Exactly solvable pieces for the mixed-spin (3/2, 1) Heisenberg model on the two-sublattice square-octagon lattice, J = (1, 1/2)

Spins 3/2 (A sites) and 1 (B sites) sit on the infinite square-octagon lattice (4.8²). Its 2D cell has eight sites (A1 to A4, B1 to B4), and B3(0,−1) is B3 shifted by (0,−1) cells. Each cell's twelve bonds form two symmetry classes:
class 1, J₁ = 1: A1–B3, A1–B4, A2–B1, A2–B2, A3–B1, A3–B2, A4–B3, A4–B4 (making squares)
class 2, J₂ = 1/2: A1–B1, A2–B3(0,−1), A3–B4(−1,0), A4–B2(1,1) (making dimers)
H = Σ J Sᵢ·Sⱼ counts each bond once, with ħ = 1. Bound the ground-state energy per site, e.

Decimal bounds are rounded outwards (lower ones down, upper ones up). Gaps and percentages come from the printed numbers.

Let cₖ be the mean of ⟨S·S⟩ over class k. The classes have 1 and 1/2 bonds per site, so e = c₁ + (1/4)c₂. An operator inequality on a small piece, averaged over its symmetry copies, constrains c₁ and c₂ in any state. Minimizing e under such constraints gives a lower bound. A piece's sites are numbered as listed, and a sum of spins shares its letter with its quantum number.

Single bonds allow −5/2 ≤ c₁, c₂ ≤ 3/2 for spins 1 and 3/2, so e ≥ −25/8, with the optimum c = (−5/2, −5/2).

Stars.
(a) On the two-arm star {B1, A2, A3}, K = S₂+S₃ and T = S₁+K give S₁·K = (1/2)T(T+1) − (1/2)K(K+1) − 1, with minimum −4 at (K, T) = (3, 2) (next −3 at (2, 1), then −2 at (1, 0)). Its two bonds of class 1 give 2c₁ ≥ −4, which the last optimum's −5 violates.
(b) On the three-arm star {B1, A1, A2, A3}, K = S₂+S₃+S₄ and T = S₁+K give S₁·K = (1/2)T(T+1) − (1/2)K(K+1) − 1, with minimum −11/2 at (K, T) = (9/2, 7/2) (next −9/2 at (7/2, 5/2), then −7/2 at (5/2, 3/2)). Its bonds 1–3, 1–4 (class 1) and 1–2 (class 2) give 2c₁ + c₂ ≥ −11/2, which the last optimum's −15/2 violates.
By (a) and (b), e = (1/4)(2c₁) + (1/4)(2c₁ + c₂) ≥ −1 − 11/8 = −19/8, now at c = (−2, −3/2).

Complete multipartite pieces.
(c) On the square {B3, B4, A1, A4} (opposite corners first), K = S₁+S₂, L = S₃+S₄ and T = K+L give K·L = (1/2)T(T+1) − (1/2)L(L+1) − (1/2)K(K+1), with minimum −8 at (K, L, T) = (2, 3, 1) (next −6 at (2, 2, 0) and (2, 3, 2)). Its four bonds of class 1 give 4c₁ ≥ −8, which the last optimum's −8 just meets.
They gain nothing, as c = (−2, −3/2) still satisfies the one inequality kept for these pieces.

Trial states give upper bounds.
Put B1, B2, B3 and B4 down and A1, A2, A3 and A4 up in every cell. Then 8 of 8 and 4 of 4 bonds are antiparallel, so c = (−3/2, −3/2) and e ≤ −15/8 = −1.875.
On each antiparallel bond, with i up and j down, now apply exp(−2iθ SˣᵢSʸⱼ), and write s = sin θ, u = cos θ. These gates commute, and a partner of spin S shortens a site's mean spin by u^(2S). Summing 2S over a site's partners gives m = 6 (A1, A2, A3, A4) and 9 (B1, B2, B3, B4). With g = uᵐ⁻¹, a gated bond's ⟨S·S⟩ is multiplied by gᵢgⱼ + s(gᵢ + gⱼ):
  c₁ = −(3/2)u¹³ − (3/2)su⁵ − (3/2)su⁸
  c₂ = −(3/2)u¹³ − (3/2)su⁵ − (3/2)su⁸
At s = 0.14, c ≈ (−1.71278, −1.71278) and e ≤ −2.1409.
Or isolate the squares {B3, B4, A1, A4} and {B1, B2, A2, A3}, repeated in every cell. Rotation-averaged ground states make all other bonds vanish. On {B3, B4, A1, A4}, the levels are those of (c). So e ≤ (−2 × 8)/8 = −2.

Each row keeps the pieces above it, except in the last column. Gaps run from the exact fractions above to the −2.1409 of the gated state, relative to its magnitude.
pieces added | inequalities kept for these pieces (the strongest for each left side) | e ≥ | gap | e ≥ from these and single bonds
single bonds | 4 | −3.1250 | 46% | −3.1250
stars | 3 | −2.3750 | 11% | −2.3750
complete multipartite pieces | 1 | −2.3750 | 11% | −2.6250
The last column also rests on:
  for complete multipartite pieces, e = (1/4)c₂ + (1/4)(4c₁) ≥ −5/8 − 2 = −21/8
Of the inequalities kept in all rows together, one isn't printed above, as no bound in the table needs it.

So −2.3750 ≤ e ≤ −2.1409. The gated state leaves slack 0.5744 in (a) and 0.3617 in (b). Multiplied by 1/4 and 1/4, that is 61% and 39% of the gap of 0.2341. With e ≤ −2.1409, the inequalities above force −2.000 ≤ c₁ ≤ −1.531; −2.437 ≤ c₂ ≤ −0.563. Separable pairs have c₁ ≥ −3/2, so there are entangled bonds in class 1.

Varying J₂ alone needs no new inequality. The bound is then a broken line:
J₂ | optimal c | e ≥
0 to 1 | (−2, −3/2) | −2 − (3/4)J₂
1 to 2 | (−3/2, −5/2) | −3/2 − (5/4)J₂